Classical spins with compass terms on the Lieb lattice, with J₁, K₁ and J₃

The infinite Lieb lattice consists of the integer points (x, y) with no odd coordinate (type A) or one (type B), with metric R² = x² + y². Each site has a classical unit vector S in three dimensions, and each pair of class 1 has the energy J₁ S·S′ + K₁(n·S)(n·S′) and each pair of class 3 has the energy J₃ S·S′. For the separation (x, y) from S to S′, n is the shortest integer vector along (x, y, 0).

class | R² | example | pairs per site
1 | 1 | (0,0) to (1,0), A–B | 4/3
3 | 4 | (0,0) to (2,0), A–A | 2/3

Bound the ground-state energy per site, E₀, for (J₁, K₁, J₃) = (−2, 3, −1), (1, −4, 1), (4, −3, 2) and (3, −1, 2).

Decimal bounds are rounded outwards (lower ones down, upper ones up). Gaps come from the printed bounds.

The Luttinger–Tisza method relaxes |S| = 1 on every site to ⟨|S|²⟩ = 1 on average. The energy is then a quadratic form in Fourier modes, so E₀ ≥ min λ(k), where λ is the lowest eigenvalue of Λ = ½ Σ M e^(ik·r), summed over the separations r from one sublattice to another, with M the matrix of a bond S·MS′. Here k·r = ux + vy, and the sublattices are those of (0,0), (0,1) and (1,0). The nonzero upper entries are
Λ(1x,1x) = Λ(1y,1y) = Λ(1z,1z) = J₃(cos 2u + cos 2v)
Λ(1x,2x) = Λ(1z,2z) = J₁ cos v
Λ(1x,3x) = J₁ cos u + K₁ cos u
Λ(1y,2y) = J₁ cos v + K₁ cos v
Λ(1y,3y) = Λ(1z,3z) = J₁ cos u

Symmetric points of the zone, with some exact eigenvalues, are:
k₁ = (0°, 0°)
k₂ = (90°, 0°): −J₁ − K₁, −J₁ (×2), 0 (×3), J₁ (×2), J₁ + K₁
k₃ = (90°, 90°): −2J₃ (×3), 0 (×6)

For (−2, 3, −1), the largest singular value of M is 2 in class 1 and 1 in class 3, so term by term E₀ ≥ −(4/3)·2 − (2/3)·1 = −10/3.
In floating point, λ = −4, −2, 0 at the symmetric points. The least found is −4, at k₁. That is weaker than the bound so far. The eigenvector at (0°, 0°) would need |S|² = (2, 1/2, 1/2) on the sublattices.
Lyons and Kaplan fix ⟨|S|²⟩ on each type of site, so a shift of Λ’s diagonal that sums to zero costs unit spins nothing. Adding 8/3 on A and −4/3 on B lifts the least λ to −10/3, at k₁.
Parallel spins along (0,0,−1) have energies per site, coupling by coupling, of (−8/3, 0, −2/3) and E = −10/3. So E₀ = −10/3.

For (1, −4, 1), the largest singular value of M is 3 in class 1 and 1 in class 3, so term by term E₀ ≥ −(4/3)·3 − (2/3)·1 = −14/3.
Here λ = −2.3166, −3, −2 at the symmetric points. The least found is −3, at k₂. A grid of N steps along each reciprocal period misses at most B(2π/N)²/8, where B sums bounds on Λ's second derivatives in those phases. With B = 7/2, the grids N = 8, 64, 8192 (refined only where needed, in interval arithmetic) each have the least λ = −3, and so prove E₀ ≥ −3.27, −3.0043, −3.0001, in 0.2 s. The eigenvector at (90°, 0°) would need |S|² = (3/2, 3/2, 0) on the sublattices.
Adding 17/12 on A and −17/24 on B lifts the least λ to −2.8284, at k₂. With B = 7/2, the grid N = 8192 has the least λ = −2.8284, and so proves E₀ ≥ −2.8285, in 0.2 s.
Coplanar spins, optimized in the 12-site cell with periods (4,0), (0,4) (directions not listed), have energies (0.9428, −3.7712, 0) and E ≤ −2.8284. So −2.8285 ≤ E₀ ≤ −2.8284. Relative to the size of the upper bound, the gaps were 65% (terms), 6.1% (Luttinger–Tisza) and 0.0035% (Lyons–Kaplan, all from the grid and rounding).

For (4, −3, 2), the largest singular value of M is 4 in class 1 and 2 in class 3, so term by term E₀ ≥ −(4/3)·4 − (2/3)·2 = −20/3.
Here λ = −4, −4, −4 at the symmetric points. The least found is −4, at every k sampled. With B = 6, the grids N = 8, 64, 256 each have the least λ = −4, and so prove E₀ ≥ −4.47, −4.0073, −4.0005, in 7 s.
Collinear spins with periods (2,0), (0,2), pointing along [0,0,1] at (0,0); [0,0,−1] at (1,0), (0,1), have energies (−16/3, 0, 4/3) and E = −4. So −4.0005 ≤ E₀ ≤ −4. The gaps were 67% (terms) and 0.013% (Luttinger–Tisza, all from the grid and rounding).

For (3, −1, 2), the largest singular value of M is 3 in class 1 and 2 in class 3, so term by term E₀ ≥ −(4/3)·3 − (2/3)·2 = −16/3.
Here λ = −2.6904, −3, −4 at the symmetric points. The least found is −4, at k₃. With B = 11/2, the grids N = 8, 64, 8192 each have the least λ = −4, and so prove E₀ ≥ −4.43, −4.0067, −4.0001.
Adding 7/6 on A and −7/12 on B lifts the least λ to −17/6, at every k sampled. With B = 11/2, the grid N = 256 has the least λ = −17/6, and so proves E₀ ≥ −2.8338, in 7 s.
Coplanar spins, optimized in the 6-site cell with periods (2,2), (2,−2) (directions not listed), have energies (−3.0002, 0, 0.1669) and E ≤ −2.8333. So −2.8338 ≤ E₀ ≤ −2.8333. The gaps were 88% (terms), 41% (Luttinger–Tisza) and 0.018% (Lyons–Kaplan, all from the grid and rounding).